A contact force in a quartic potential

(a) A particle on the line has H = −d²/dx² − 6δ(x) + V with V = x⁴/4 + 2x² − 2|x| (ħ²/2m = 1). Enclose its lowest energy E₀.
(b) As in (a), with V = x⁴/4 + 2x² − 4|x|.
(c) As in (a), with V = x⁴/4 + 2x² − 9|x|.

Bounds are rounded outwards (lower ones down, upper ones up). Gaps and percentages come from the rounded numbers as printed.

(a) The ground state is even, so work on x > 0. The energy is ∫(ψ′² + Vψ²) − 3ψ(0)². Completing the square with any W gives ∫((ψ′ + Wψ)² + Uψ²), with U = V + W′ − W², plus a boundary term. The boundary term is (W(0) − 3)ψ(0)², so W(0) = 3 gives E₀ ≥ inf U.

For W = 3, U = x⁴/4 + 2x² − 2x − 9, and
  U + 19/2 = x⁴/4 + 2x² − 2x + 1/2 = 2(x − 1/2)² + x⁴/4 ≥ 0
so E₀ ≥ −19/2 = −9.5.

With W = 3 + ax, inf U is largest near a = −0.223. For W = 3 − x/4, U = x⁴/4 + 2x² − 2x − 1/4 − (x²/16 − 3x/2 + 9), and
  U + 3713/400 = x⁴/4 + 31x²/16 − x/2 + 13/400 = (25/13)(x − 13/100)² + x⁴/4 + 3x²/208 ≥ 0
so E₀ ≥ −3713/400 = −9.2825.

Upper bound. In this form of the energy a trial state needs no condition at 0. Take ψ = φ = e^(−3x), so that ψ′/φ = −3. Averaging over the normalized φ², ⟨xⁿ⁺¹⟩/⟨xⁿ⟩ = (n + 1)/6, so ⟨x⟩ = 1/6, ⟨x²⟩ = 1/18 and ⟨x⁴⟩ = 1/54. Then
  kinetic = 9
  potential = ⟨x⁴/4 + 2x² − 2x⟩ = 1/216 + 1/9 − 1/3 = −47/216
Also ψ(0)²/∫φ² = 6, so E₀ ≤ (9 − 47/216 − 18) = −1991/216 < −9.21759.

So −9.28250 ≤ E₀ ≤ −9.21759, a gap of 24% of the height above the sum of min V and the bare contact level (0.268). Numerically (uncertified) E₀ ≈ −9.218439. On the same scale the lower bounds −9.50000 and −9.28250 miss it by 105% and 24%, and the upper by 0.32%.

(b) The boundary term is (W(0) − 3)ψ(0)², so W(0) = 3 gives E₀ ≥ inf U.

For W = 3, U = x⁴/4 + 2x² − 4x − 9, and
  U + 11 = x⁴/4 + 2x² − 4x + 2 = 2(x − 1)² + x⁴/4 ≥ 0
so E₀ ≥ −11.

With W = 3 + ax, inf U is largest near a = −0.570. For W = 3 − 3x/5, U = x⁴/4 + 2x² − 4x − 3/5 − (9x²/25 − 18x/5 + 9), and
  U + 77/8 = x⁴/4 + 41x²/25 − 2x/5 + 1/40 = (8/5)(x − 1/8)² + x⁴/4 + x²/25 ≥ 0
so E₀ ≥ −77/8 = −9.625.

Upper bound. Take ψ = (1 + x/8)φ with φ = e^(−3x), so that ψ′/φ = −3x/8 − 23/8. Averaging over the normalized φ², ⟨xⁿ⁺¹⟩/⟨xⁿ⟩ = (n + 1)/6, so ⟨x⟩ = 1/6, ⟨x²⟩ = 1/18, ⟨x³⟩ = 1/36, ⟨x⁴⟩ = 1/54, ⟨x⁵⟩ = 5/324 and ⟨x⁶⟩ = 5/324. Then
  norm = ⟨x²/64 + x/4 + 1⟩ = 1/1152 + 1/24 + 1 = 1201/1152
  kinetic = ⟨9x²/64 + 69x/32 + 529/64⟩ = 1/128 + 23/64 + 529/64 = 1105/128
  potential = ⟨x⁶/256 + x⁵/16 + 9x⁴/32 + 7x³/16 + x² − 4x⟩ = 5/82944 + 5/5184 + 1/192 + 7/576 + 1/18 − 2/3 = −49163/82944
Also ψ(0)²/∫φ² = 6, so E₀ ≤ (1105/128 − 49163/82944 − 18)/(1201/1152) < −9.553.

So −9.625 ≤ E₀ ≤ −9.553, a gap of 5.7% of the height above the sum of min V and the bare contact level (1.27). Numerically (uncertified) E₀ ≈ −9.5593. On the same scale the lower bounds −11.000 and −9.625 miss it by 113% and 5.2%, and the upper by 0.50%.

(c) The boundary term is (W(0) − 3)ψ(0)², so W(0) = 3 gives E₀ ≥ inf U.

For W = 3, U = x⁴/4 + 2x² − 9x − 9, and
  U + 67/4 = x⁴/4 + 2x² − 9x + 31/4 = (1/4)(x² − 11/5)² + (31/10)(x − 45/31)² + 6/775 ≥ 0
so E₀ ≥ −67/4 = −16.75.

With W = 3 + ax, inf U is largest near a = −1.52. For W = 3 − 61x/40, U = x⁴/4 + 2x² − 9x − 61/40 − (3721x²/1600 − 183x/20 + 9), and
  U + 421/40 = x⁴/4 − 521x²/1600 + 3x/20 = x(x − 2/3)²(x/4 + 1/3) + 37x²/4800 + x/540 ≥ 0
so E₀ ≥ −421/40 = −10.525.

Upper bound. Take ψ = (1 + x/4)φ with φ = e^(−3x), so that ψ′/φ = −3x/4 − 11/4. Averaging over the normalized φ², ⟨xⁿ⁺¹⟩/⟨xⁿ⟩ = (n + 1)/6, so ⟨x⟩ = 1/6, ⟨x²⟩ = 1/18, ⟨x³⟩ = 1/36, ⟨x⁴⟩ = 1/54, ⟨x⁵⟩ = 5/324 and ⟨x⁶⟩ = 5/324. Then
  norm = ⟨x²/16 + x/2 + 1⟩ = 1/288 + 1/12 + 1 = 313/288
  kinetic = ⟨9x²/16 + 33x/8 + 121/16⟩ = 1/32 + 11/16 + 121/16 = 265/32
  potential = ⟨x⁶/64 + x⁵/8 + 3x⁴/8 + 7x³/16 − 5x²/2 − 9x⟩ = 5/20736 + 5/2592 + 1/144 + 7/576 − 5/36 − 3/2 = −3727/2304
Also ψ(0)²/∫φ² = 6, so E₀ ≤ (265/32 − 3727/2304 − 18)/(313/288) = −26119/2504 < −10.430.

So −10.525 ≤ E₀ ≤ −10.430, a gap of 1.5% of the height above the sum of min V and the bare contact level (6.25). Numerically (uncertified) E₀ ≈ −10.4947. On the same scale the lower bounds −16.750 and −10.525 miss it by 100% and 0.48%, and the upper by 1.0%.